A particle in a polyiamond of 23 triangles

·· ·· ·· ·· ·· ▲A ·· ▲B ·· ·· ··
·· ▼C ▲D ▼E ▲F ▼G ▲H ▼I ·· ·· ··
▼J ▲K ▼L ▲M ▼N ▲O ▼P ▲Q ▼R ▲S ▼T
·· ·· ·· ▼U ▲V ·· ·· ▼W ·· ·· ··

These equilateral triangles of side 1 are joined along their common edges. Bound the lowest eigenvalue λ₁ of the continuum −∇² with hard walls. How fast do the bounds converge?

Bounds are rounded outwards (lower ones down, upper ones up), and the tabulated levels μ are rounded down. Gaps and errors come from the printed numbers.

The area is 23√3/4, so Faber–Krahn gives λ₁ ≥ 1.824. Along the three lattice directions, chord lengths ℓ are at most (6, 3, 3) in M and P; (4, 3, 3) in G and H; (6, 3, 2) in L, N, O and Q. Each chord costs at least π²/ℓ², |∇ψ|² is 2/3 of the three squared derivatives' sum, and no triangle, listed or not, has a smaller Σ1/ℓ² than the first, so λ₁ ≥ (2π²/3)(1/36 + 1/9 + 1/9) ≥ 1.644.

Crouzeix–Raviart functions are linear on each triangle and match only at edge midpoints. Their lowest level μ obeys μu = 16u − 4s, where s sums u over the other edges of an edge's two triangles. By Collatz–Wielandt, the largest s/u for any positive u on the 24 inner edges bounds μ from below:

edge | u | s | s/u ≤
AG | 49 | 87 + 77 = 164 | 3.347
BI | 15 | 49 | 3.267
CD | 32 | 48 + 59 = 107 | 3.344
DE | 48 | 32 + 59 + 69 = 160 | 3.334
DL | 59 | 32 + 48 + 44 + 73 = 197 | 3.339
EF | 69 | 48 + 87 + 95 = 230 | 3.334
FG | 87 | 49 + 69 + 95 + 77 = 290 | 3.334
FN | 95 | 69 + 87 + 88 + 73 = 317 | 3.337
GH | 77 | 49 + 87 + 49 + 72 = 257 | 3.338
HI | 49 | 15 + 77 + 72 = 164 | 3.347
HP | 72 | 77 + 49 + 60 + 55 = 241 | 3.348
JK | 14 | 44 | 3.143
KL | 44 | 59 + 14 + 73 = 146 | 3.319
LM | 73 | 59 + 44 + 88 + 53 = 244 | 3.343
MN | 88 | 95 + 73 + 53 + 73 = 294 | 3.341
MU | 53 | 73 + 88 + 16 = 177 | 3.340
NO | 73 | 95 + 88 + 60 = 243 | 3.329
OP | 60 | 72 + 73 + 55 = 200 | 3.334
PQ | 55 | 72 + 60 + 27 + 25 = 184 | 3.346
QR | 27 | 55 + 25 + 9 = 89 | 3.297
QW | 25 | 55 + 27 = 82 | 3.280
RS | 9 | 27 + 3 = 30 | 3.334
ST | 3 | 9 | 3.000
UV | 16 | 53 | 3.313

So μ ≥ 16 − 4×241/72 = 47/18, from HP. Liu's bound 1/λ₁ ≤ 1/μ + (0.1893h)² allows for what such functions miss on triangles of side h. With h = 1 it gives λ₁ ≥ 2.387. From above, take a continuous piecewise linear ψ with these values on the lattice with h = 1/2, where dots lie on the wall:

                         ·       ·
                       ·   ·   ·   ·
     ·   ·   ·   ·   ·   6   ·   1   ·
       ·   4  10  14  15  12   5   ·
 ·   ·   ·  11  18  20  18  11   ·   ·   ·   ·   ·
   ·   1   5  12  15  14  10   5   2   0   0   ·
     ·   ·   ·   6   ·   ·   ·   1   ·   ·   ·
               ·   1   ·       ·   ·
                 ·   ·   ·       ·

With Σψ² = 2791 and Σψψ′ = 6432 over neighbouring pairs, λ₁ ≤ 32(8373 − 6432)/(8373 + 6432) ≤ 4.196. On finer meshes, the same two methods give:

h | edges | μ | lower | upper | gap/upper | time
1/2 | 117 | 3.2344 | 3.143 | 4.185 | 25% | 10 ms
1/4 | 510 | 3.46409 | 3.4374 | 3.8019 | 9.6% | 30 ms
1/8 | 2124 | 3.5534 | 3.5463 | 3.6817 | 3.7% | 60 ms
1/16 | 8664 | 3.588743 | 3.58694 | 3.63939 | 1.4% | 0.6 s (also bounding λ₂ to λ₅)

Given λ₂ ≥ 6.1 from the last mesh, Lehmann–Goerisch with 3053 quartic functions narrows this to 3.61277 ≤ λ₁ ≤ 3.61306.

Against λ₁ ≈ 3.61292, halving h divides the lower bound's error by 2.68, 2.63 and 2.56 in turn, and the upper bound's by 3.03, 2.75 and 2.60. The widest corners are 300°, where ψ grows as r^(3/5), so the factor should tend to 2^(6/5) = 2.30 rather than 4.